The Hartree–Fock weight in tropone, from energy moments

Tropone, C₇H₆O, is the planar ring C(O)–CH–CH–CH–CH–CH–CH, numbered 1 to 7 in that order, with O8 on C1. The ring atoms lie on a circle in the yz plane, with z pointing from its centre to C1 and numbers increasing from +z towards +y, and outside bonds are radial. Its bonds, and their symmetric copies, are C1–C2 = 1.47, C2–C3 = 1.37, C3–C4 = 1.43, C4–C5 = 1.37, C1–O8 = 1.24 and C–H = 1.09 Å. Ĥ is the Coulomb Hamiltonian of 8 π electrons (48 more are frozen) in 8 orbitals: π₁² π₂² π₃² π₄² of Hartree–Fock (RHF) in cc-pVDZ, and the 4 virtual π combinations closest to the STO-3G space. Its rounded integrals define a finite-basis problem, not the continuum one. Energies are in mEh, with totals counted from E(RHF) = −343.411 Eh. The Fock levels are π₁ −544 (31% on C1), π₂ −470 (24% each on C4 and C5), π₃ −402 (27% each on C3 and C6), π₄ −313, π₅ 132 (23% each on C2 and C7), π₆ 164 (27% on C1), π₇ 397 (26% each on C4 and C5) and π₈ 412 (34% on C1). Percentages are uncertified weights of orbitals on atoms and, below, of vectors in excitations i → a of the RHF determinant (only the largest are listed).

ψ is the lowest of 900 ¹A₁ states (in C₂v), with energy E₀. Bound w = |⟨Φ|ψ⟩|², for the RHF determinant Φ, from its Lanczos coefficients a_k (diagonal) and b_k, which encode its energy moments, and a sharp floor under the second level. Bounds are rounded outwards. Widths are taken from the printed bounds; other table entries, intermediate steps and diagnostics use unrounded values.

As exceptions, (V/D)², the share of the variance and the share of the slack come from the printed numbers.

The second ¹A₁ level (36% π₄ → π₆), rounded down, is β = 149. A verified Cholesky factorization of Ĥ − β plus a rank-one term proves that only ψ lies below it (this step needs the whole matrix, and is not timed below). So w is Φ's whole weight below 149. These are the heaviest excitations in ψ, each with the norm V and mean energy D of its part of ĤΦ, and the first-order weight (V/D)² (all uncertified):
excitation | coupling V | energy D | (V/D)² | weight in ψ
π₄² → π₅² | 51 | 489 | 0.011 | 0.016
π₃ π₄ → π₅ π₆ | 70 | 668 | 0.011 | 0.014
π₂ π₄ → π₅ π₇ | 68 | 1036 | 0.0043 | 0.010
π₃ π₄ → π₅ π₈ | 58 | 890 | 0.0042 | 0.0075
π₁ π₂ → π₆ π₈ | 70 | 1298 | 0.0029 | 0.0056

Their V² make up 27% of the variance, b₁² = 276.17². With a₁ = 0, Cantelli's inequality gives w ≥ 149²/(149² + 276.17²) ≈ 0.225. Next, a₂ = 826.48, so the Ritz values are 413.24 ∓ √(413.24² + 276.17²) = −83.79 and 910.27. As E₀ is below the first, averaging (Ĥ − 910.27)² in Φ gives w ≤ (276.17² + 910.27²)/994.06² ≈ 0.916 (Gauss). For the other side, the pivots of the Lanczos matrix minus β start from d₁ = −149, with d₂ = 826.48 − 149 + 276.17²/149 = 1189.4. Closing the chain with a* = β + b₂²/d₂ = 149 + 428.72²/1189.4 = 303.5 makes β an eigenvalue, with the levels −138.8, 149 and 1119.8 (Gauss–Radau) and the lowest eigenvector (1, −0.5024, 0.4870). No spectrum with these moments has less weight below β (Chebyshev–Markov–Stieltjes), so w ≥ 1/(1 + 0.5024² + 0.4870²) ≈ 0.671.

Repeating this for 9 steps (6 ms to find a_k and b_k), the lowest levels also enclose E₀ (Lehmann, Ritz). The last column uses the uncertified w = 0.8605:
k | a_k | b_k | d_k | a* | E₀ ≥ | E₀ ≤ | w ≥ | w ≤ | width/(1 − w)
1 | 0 | 276 | −149 | −363 | −511.9 | 0 | 0.225 | 1 | 5.6
2 | 826 | 429 | 1189 | 304 | −138.8 | −83.7 | 0.671 | 0.916 | 1.8
3 | 1359 | 655 | 1056 | 556 | −107.5 | −95.8 | 0.810 | 0.885 | 0.54
4 | 1543 | 833 | 988 | 852 | −102.6 | −98.8 | 0.842 | 0.872 | 0.22
5 | 1884 | 925 | 1032 | 979 | −101.3 | −99.9 | 0.853 | 0.866 | 0.093
6 | 2117 | 933 | 1139 | 914 | −100.75 | −100.30 | 0.8576 | 0.8625 | 0.035
7 | 2027 | 950 | 1113 | 959 | −100.59 | −100.43 | 0.8593 | 0.8613 | 0.014
8 | 2246 | 1057 | 1287 | 1016 | −100.534 | −100.480 | 0.86003 | 0.86079 | 0.0054
9 | 2454 | 1067 | 1438 | 940 | −100.512 | −100.494 | 0.86034 | 0.86063 | 0.0021

At k = 3, 67% of the slack is in the lower bound, whose spectrum puts 0.11 at 149. The true second level has 0.0016, and the heaviest excited levels have 0.016 at 237 (39% π₄ → π₆), 0.013 at 331 (38% π₃ → π₅) and 0.012 at 510 (16% π₂ → π₈), uncertified. Lowering β to 24 or −51 would leave w ≥ 0.670 or 0.275. Knowing E₀ = −100.50 would give Eckart's w ≥ 149/249.50 ≈ 0.597, and Gordon's w ≤ 1/(1 + (100.50/276.17)²) ≈ 0.884, and then [0.827, 0.868] at k = 2, [0.8530, 0.8628] at k = 3 and [0.8580, 0.8612] at k = 4.